Order of two Bloch levels at k = (0, 0, 1/2) in a base-centred orthorhombic lattice with space group C222

A particle in the infinite continuum has H = −∇² + V, with

V = 0.4 C₁ − 0.6 C₂ − 0.6 C₃ + C₄
C₁ = cos z
C₂ = cos 2x
C₃ = cos x cos y cos z
C₄ = sin x sin y sin z

The coordinates are the phases bᵢ·r of the conventional cell's reciprocal basis, so ∇² = ∂x² + 1.5∂y² + 2∂z², with energies in units of ħ²b₁²/2m. Reciprocal vectors G = (h, j, l) have integer entries with h + j even, and |G|² = h² + 1.5j² + 2l².

At Bloch vector k = (0, 0, 1/2), sector A is even under (x, y, z) → (−x, −y, z) and (−x, y, −z). Sector B is even under (−x, −y, z), and odd under (−x, y, −z). Bound their lowest levels, E_A and E_B, and Δ = E_B − E_A.

Bounds are rounded outwards (lower ones down, upper ones up), and each term in a sum's upper bound is rounded up. Percentages, and bounds on Δ for this V, come from the printed numbers.

Term by term V ≥ −(0.4×1 + 0.6×1 + 0.6×1 + 1×1) = −2.6, and subdividing the cell proves V ≥ v = −1.61.

Sector A has symmetrized waves of kinetic energy 0.5, 3, 3, …, of which seven are needed.

function | kinetic energy t | mean square
f₁ = cos(z/2) | 0.5 | 1/2
f₂ = cos x cos y cos(z/2) | 3 | 1/8
f₃ = sin x sin y sin(z/2) | 3 | 1/8
f₄ = cos 2x cos(z/2) | 4.5 | 1/4
f₅ = cos(3z/2) | 4.5 | 1/2
f₆ = cos x cos y cos(3z/2) | 7 | 1/8
f₇ = sin x sin y sin(3z/2) | 7 | 1/8

C₁f₁ = (1/2) f₁ + (1/2) f₅
C₂f₁ = f₄
C₃f₁ = (1/2) f₂ + (1/2) f₆
C₄f₁ = (1/2) f₃ + (1/2) f₇
Vf₁ = 0.2 f₁ − 0.3 f₂ + 0.5 f₃ − 0.6 f₄ + 0.2 f₅ − 0.3 f₆ + 0.5 f₇

So f₁ has energy θ = 0.5 + 0.2 = 0.7, and squared couplings (after normalization) w₂ = 0.3²/4 = 0.0225, w₃ = 0.5²/4 = 0.0625, w₄ = 0.6²/2 = 0.18, w₅ = 0.2² = 0.04, w₆ = 0.3²/4 = 0.0225 and w₇ = 0.5²/4 = 0.0625. Orthogonal to f₁, H ≥ t + v ≥ 3 − 1.61 = 1.39. By the Schur complement, any E below 1.39 with Σ w/(t + v − E) ≤ θ − E is a lower bound. At E = 0.49 the sum is 0.085/0.9 + 0.22/2.4 + 0.085/4.9 ≤ 0.095 + 0.092 + 0.018 = 0.205, and θ − E = 0.21, so E_A ≥ 0.49. Temple's inequality, with variance Σw = 0.39 and the second level at least 1.39, gives 0.7 − 0.39/0.69 ≥ 0.13. V averages 0.2 in f₄, so f₁ + u f₄ has energy (0.7 − 0.6 u + 2.35 u²)/(1 + 0.5 u²), and u = 0.15 gives E_A ≤ 0.66.

Sector B starts at t = 0.5, 3, 3, …, of which seven are needed.

function | t | mean square
g₁ = sin(z/2) | 0.5 | 1/2
g₂ = sin x sin y cos(z/2) | 3 | 1/8
g₃ = cos x cos y sin(z/2) | 3 | 1/8
g₄ = cos 2x sin(z/2) | 4.5 | 1/4
g₅ = sin(3z/2) | 4.5 | 1/2
g₆ = sin x sin y cos(3z/2) | 7 | 1/8
g₇ = cos x cos y sin(3z/2) | 7 | 1/8

C₁g₁ = −(1/2) g₁ + (1/2) g₅
C₂g₁ = g₄
C₃g₁ = −(1/2) g₃ + (1/2) g₇
C₄g₁ = (1/2) g₂ − (1/2) g₆
Vg₁ = −0.2 g₁ + 0.5 g₂ + 0.3 g₃ − 0.6 g₄ + 0.2 g₅ − 0.5 g₆ − 0.3 g₇

Here θ = 0.5 − 0.2 = 0.3, and w₂ = 0.5²/4 = 0.0625, w₃ = 0.3²/4 = 0.0225, w₄ = 0.6²/2 = 0.18, w₅ = 0.2² = 0.04, w₆ = 0.5²/4 = 0.0625 and w₇ = 0.3²/4 = 0.0225. E must stay below 3 − 1.61 = 1.39. At E = 0.13 the sum is 0.085/1.26 + 0.22/2.76 + 0.085/5.26 ≤ 0.068 + 0.080 + 0.017 = 0.165, and θ − E = 0.17, so E_B ≥ 0.13. Temple's inequality, with variance Σw = 0.39, gives 0.3 − 0.39/1.09 ≥ −0.06. V averages −0.2 in g₄, so g₁ + u g₄ has energy (0.3 − 0.6 u + 2.15 u²)/(1 + 0.5 u²), and u = 0.15 gives E_B ≤ 0.26.

So far −0.53 ≤ Δ ≤ −0.23, which already puts B lower. Now let P project on a sector's n functions of least kinetic energy, listed above or not. Ritz's upper bound ignores the rest. Schur's lower bound keeps the couplings to them, but lowers V to −1.61 among them. Aronszajn's lowers W = V + 1.61 ≥ 0 to WP(PWP)⁻¹PW, and also bounds the second level, which Temple's inequality needs.

sector | n | Ritz (upper) | Schur | Aronszajn | Temple | (upper − best lower)/splitting | time
A | 1 | 0.70 | 0.49 | 0.51 | 0.13 | 48% | 4 ms
A | 3 | 0.67 | 0.55 | 0.56 | 0.51 | 28% | 3 ms
A | 8 | 0.60124 | 0.60048 | 0.60049 | 0.59795 | 0.19% | 3 ms
A | 23 | 0.600663 | 0.600592 | 0.600593 | 0.600207 | 0.018% | 5 ms
A | 54 | 0.60060022 | 0.60060015 | 0.60060015 | 0.60059942 | 1.8×10⁻⁵% | 8 ms
B | 1 | 0.30 | 0.13 | 0.15 | −0.06 | 38% | 2 ms
B | 3 | 0.271 | 0.174 | 0.181 | 0.128 | 23% | 2 ms
B | 8 | 0.2065 | 0.2053 | 0.2053 | 0.2020 | 0.30% | 3 ms
B | 23 | 0.205571 | 0.205494 | 0.205495 | 0.205060 | 0.019% | 3 ms
B | 54 | 0.20550093 | 0.20550085 | 0.20550086 | 0.20550003 | 1.8×10⁻⁵% | 6 ms

Hence −0.39509936 ≤ Δ ≤ −0.39509922, and B is lower. Among all the levels at this k (uncertified), E_A is band 2 and E_B is band 1.

First-order perturbation theory gives Δ = −0.4. Second order gives 0.7 − 0.085/2.5 − 0.22/4 − 0.085/6.5 ≈ 0.5979 for A, which is provably too low, by about 0.68% of |Δ|. For B it gives 0.3 − 0.085/2.5 − 0.22/4 − 0.085/6.5 ≈ 0.1979, which is provably too low, by about 1.9% of |Δ|.

By Hellmann–Feynman, ⟨C⟩ is a level's slope in that term's amplitude. The means in the converged states are uncertified, and the last column is proved.

term | mean in f₁ | in state A | in g₁ | in state B | Δ without the term
C₁ | 1/2 | 0.44 | −1/2 | −0.54 | [−0.000001, 0.000001]
C₂ | 0 | 0.14 | 0 | 0.14 | [−0.392, −0.391]
C₃ | 0 | 0.04 | 0 | 0.06 | [−0.392, −0.391]
C₄ | 0 | −0.06 | 0 | −0.05 | [−0.403, −0.402]